Bounds from concavity in the spinless t–V model on the ladder with unequal legs at n = 1/2

Spinless fermions move on an infinite one-dimensional lattice with sites A and B in each cell. Each cell's bonds, with the far end's cell offset in brackets, are of three types:
  α (one leg): A–A(1), with t = 1, V = 1
  β (the other leg): B–B(1), with t = 0.7, V = 0.7
  γ (rungs): A–B, with t = 0.5, V = 0.5
Each site has three bonds.

  H = Σ_bonds [−t T_ij + V q_i q_j],

with T_ij = c†_i c_j + h.c. and q_i = n_i − ½. There are n = 1/2 fermions per site, or 1 per cell, and e is the ground-state energy per site. Let x = 0.5 be the hopping on the γ bonds. What do energy bounds at other values of x prove about w = ⟨∂H/∂x⟩ per site, in any ground state at x = 0.5?

Bounds on e and w are rounded outwards (lower ones down, upper ones up). Gaps come from the printed numbers.

Here w = −0.5⟨T_ij on γ bonds⟩, averaged over equivalent terms. The ground state at x = 0.5 is a trial state at any other x, so e(x) ≤ e(0.5) + (x − 0.5)w. A lower bound at a larger x therefore limits w from below, and one at a smaller x from above.

Lower bounds come from Anderson's argument. In a symmetry-averaged state equivalent terms have equal means, so one cell of H has the same mean as any cluster operator h with the same total coefficient for each type of term. That mean is at least the lowest level of h over all particle numbers. The coefficients are optimized on the sites A0 B0 A1 B1 A2 B2, and then on A0 B0 A1 B1 A2 B2 A3 B3 A4 B4 A5 B5 A6, in 3 s a point. Sites are named by position, so B1 is site B of cell 1. Upper bounds are from matrix-product states of bond dimension up to 56. The gap between the two is given relative to the energy that the upper bound gains over uncorrelated sites, filled at random. These have energy 0.

At x = 0.5, with sites numbered from 1 as listed, the coefficients on six sites round to
  h = −(T_13 + T_35)/2 − 0.7(T_24 + T_46)/2 − 0.05(T_12 + T_56)/2 − 0.45 T_34 + (q_1 q_3 + q_3 q_5)/2 + 0.7(q_2 q_4 + q_4 q_6)/2 − 0.2(q_1 q_2 + q_5 q_6)/2 + 0.7 q_3 q_4.
With 0, 1, 2, … fermions the lowest levels are about 0.55, −0.99, −1.521, −1.529, −1.521, −0.99, 0.55. The proved minimum gives e ≥ −1.5294/2 = −0.7647.

At x = 1, the coefficients on six sites round to
  h = −(T_13 + T_35)/2 − 0.7(T_24 + T_46)/2 − 0.38(T_12 + T_56)/2 − 0.62 T_34 + (q_1 q_3 + q_3 q_5)/2 + 0.7(q_2 q_4 + q_4 q_6)/2 − 0.19(q_1 q_2 + q_5 q_6)/2 + 0.69 q_3 q_4.
The levels are about 0.55, −1.14, −1.52, −1.693, −1.52, −1.14, 0.55. The proved minimum gives e ≥ −1.6926/2 = −0.8463.

The table's other lower bounds, including all those on 13 sites, come from separate certificates that are not shown. Unless stated otherwise, what follows uses the better lower bound in each row.
x | lower bound, 6 sites | lower bound, 13 sites | upper bound | gap
0 | −0.7205 | −0.6658 | – | –
0.125 | −0.7233 | −0.6669 | – | –
0.25 | −0.7319 | −0.6702 | −0.6462 | 3.7%
0.375 | −0.7460 | −0.6759 | – | –
0.5 | −0.7647 | −0.6840 | −0.6612 | 3.4%
0.75 | −0.8054 | −0.7094 | – | –
1 | −0.8463 | −0.7454 | −0.7244 | 2.9%
1.5 | −0.9286 | −0.8586 | – | –
2 | −1.0842 | −1.0810 | – | –

The chords from x = 0.5 are:
  to 0: w ≤ (−0.6612 + 0.6658)/0.5 ≤ 0.010
  to 0.125: w ≤ (−0.6612 + 0.6669)/0.375 ≤ 0.016
  to 0.25: w ≤ (−0.6612 + 0.6702)/0.25 ≤ 0.036
  to 0.375: w ≤ (−0.6612 + 0.6759)/0.125 ≤ 0.118
  to 0.75: w ≥ (−0.7094 + 0.6612)/0.25 ≥ −0.193
  to 1: w ≥ (−0.7454 + 0.6612)/0.5 ≥ −0.169
  to 1.5: w ≥ (−0.8586 + 0.6612) ≥ −0.198
  to 2: w ≥ (−1.0810 + 0.6612)/1.5 ≥ −0.280
So −0.169 ≤ w ≤ 0.010, from x = 1 and 0. The trial state has −0.081 (uncertified). With six sites the range is −0.268 to 0.119. The short chord to 0.75 is not the best, and over so small a step the gap 0.0228 amounts to 0.091 in w.

At x = 0.25 the best chords go to 0.75 and 0: w ≥ (−0.7094 + 0.6462)/0.5 ≥ −0.127 and w ≤ (−0.6462 + 0.6658)/0.25 ≤ 0.079, against −0.039 in the trial state.
At x = 1 the best chords go to 1.5 and 0.5: w ≥ (−0.8586 + 0.7244)/0.5 ≥ −0.269 and w ≤ (−0.7244 + 0.6840)/0.5 ≤ −0.080, against −0.177 in the trial state.
These two ranges overlap, so they do not prove that w changes at all. Concavity also fills in the table: e(0.625) is at least the average of −0.6840 and −0.7094, so at least −0.6967, and at most −0.6612 + 0.125 × (0.010) ≤ −0.6599.